Lower bounds from spin-reflection positivity for a 10-site piece of the triangular lattice in the attractive Hubbard model

The sites, with one orbital each, lie on a triangular grid:

       1
 2   3   4   5
   6       7
 8   9  10

The 14 nearest-neighbour bonds are 2–3–4–5, 8–9–10, 1–3, 1–4, 2–6, 3–6, 4–7, 5–7, 6–8, 6–9 and 7–10. The Hamiltonian is H = −t Σ hᵢⱼ + U Σ nᵢ↑nᵢ↓, where hᵢⱼ = Σσ (c†ᵢσ cⱼσ + h.c.) hops along a bond. Here t = 1 and U = −6, so energies are in units of t.

E(N) is the lowest energy of this finite lattice model with N electrons. We certify E(4) and its even neighbours.

Bounds are rounded outwards (lower ones down, upper ones up), unless marked ≈. Differences and percentages come from the printed numbers.

Every multiplet of 4 electrons has a state with two of each spin. Its amplitudes form a 45×45 matrix W, indexed by the up and down occupations a and b. H acts as L(W) = TW + WT + D∘W, where T is the one-body operator for two spinless fermions, ∘ multiplies entries and D(a, b) = −6a·b. So D is minus a Gram matrix.

Replacing a Hermitian W by |W| can't raise that term and changes no other, so some lowest state has W₀ ⪰ 0 (Lieb). If W ≻ 0 and L(W) ⪰ eW, then E(4) tr(W₀W) = tr(W₀L(W)) ≥ e tr(W₀W). This matrix form of Barta's bound needs only 45×45 factorizations for 2,025 amplitudes. The one-electron levels are −3.027, −2.170, −1.631, −0.311, −0.201, 1, 1.265, 1.481, 1.594 and 2. W = 1 has L(W) = 2T − 12, so the lowest two give e ≈ 2×(−5.197) − 12 = −22.394. The best determinant found gives −15.07667 and a converged Lanczos vector −16.13664. Errors below are measured from the latter, as shares of the correlation energy between the two, 1.05997.

The matrix exp(−βT) is a number-projected BCS state, and multiplying its entries by exp(−gD), a Gutzwiller factor, keeps it positive. With tr W² = 1 and δ = 10⁻⁷ added to the diagonal, the largest e and the Rayleigh quotient bracket E(4) (a dash is below −100):

β | g = 0 | g = 0.05 | g = 0.1 | g = 0.2 | g = 0.3
0.15 | [−18.9, −14.4] | [−19.6, −13.9] | [−20.2, −13.5] | [−21.1, −12.8] | [−21.7, −12.4]
0.3 | [−17.11, −15.47] | [−17.7, −15.16] | [−18.5, −14.6] | [−19.9, −13.6] | [−20.9, −12.9]
0.4 | [−25.2, −15.54] | [−16.92, −15.56] | [−17.7, −15.20] | [−19.3, −14.1] | [−20.4, −13.2]
0.7 | [−87, −14.8] | [−26.2, −15.64] | [−16.96, −15.87] | [−18.0, −15.1] | [−19.5, −14.0]
1.5 | [–, −13.7] | [−40, −14.9] | [−22.9, −15.76] | [−18.8, −15.76] | [−18.8, −14.6]
3 | [–, −13.4] | [−48, −14.6] | [−31, −15.55] | [−22.9, −15.77] | [−20.6, −14.7]

The best lower bound here, at β = 0.4 and g = 0.05, errs by 74%, and the best upper bound, at β = 0.7 and g = 0.1, by 25%. Lanczos vectors grown from W = 1 needn't be positive, so δ is tuned for their lower bounds.

steps | least eigenvalue of W | δ | E(4) ≥ | error | E(4) ≤ | error
4 | 0.02 | 0.1 | −17.22 | 102% | −15.747 | 37%
8 | −0.009 | 0.03 | −17.18 | 98% | −16.106 | 2.9%
12 | 0.006 | 0.003 | −16.55 | 39% | −16.1344 | 0.21%
16 | 0.003 | 0.001 | −16.166 | 2.8% | −16.13662 | 0.0019%

After 62 Lanczos steps, W's eigenvalues begin 0.772, 0.330, 0.255, 0.201 and 0.192. With δ = 10⁻⁷ it proves −16.13666 ≤ E(4) ≤ −16.13664, in 0.02 s. Other sectors go the same way.

N | size of W | free electrons | E(N) ≥ | E(N) ≤ | E(N) − E(N − 2)
2 | 10 | −6.054 | −8.3447 | −8.3446 | –
4 | 45 | −10.394 | −16.1367 | −16.1366 | [−7.7921, −7.7919]
6 | 120 | −13.656 | −23.2444 | −23.2443 | [−7.1078, −7.1076]
8 | 210 | −14.278 | −29.5226 | −29.5225 | [−6.2783, −6.2781]

So at N = 4 the next pair costs 0.6841 to 0.6845 more than the last, against 1.078 for free electrons.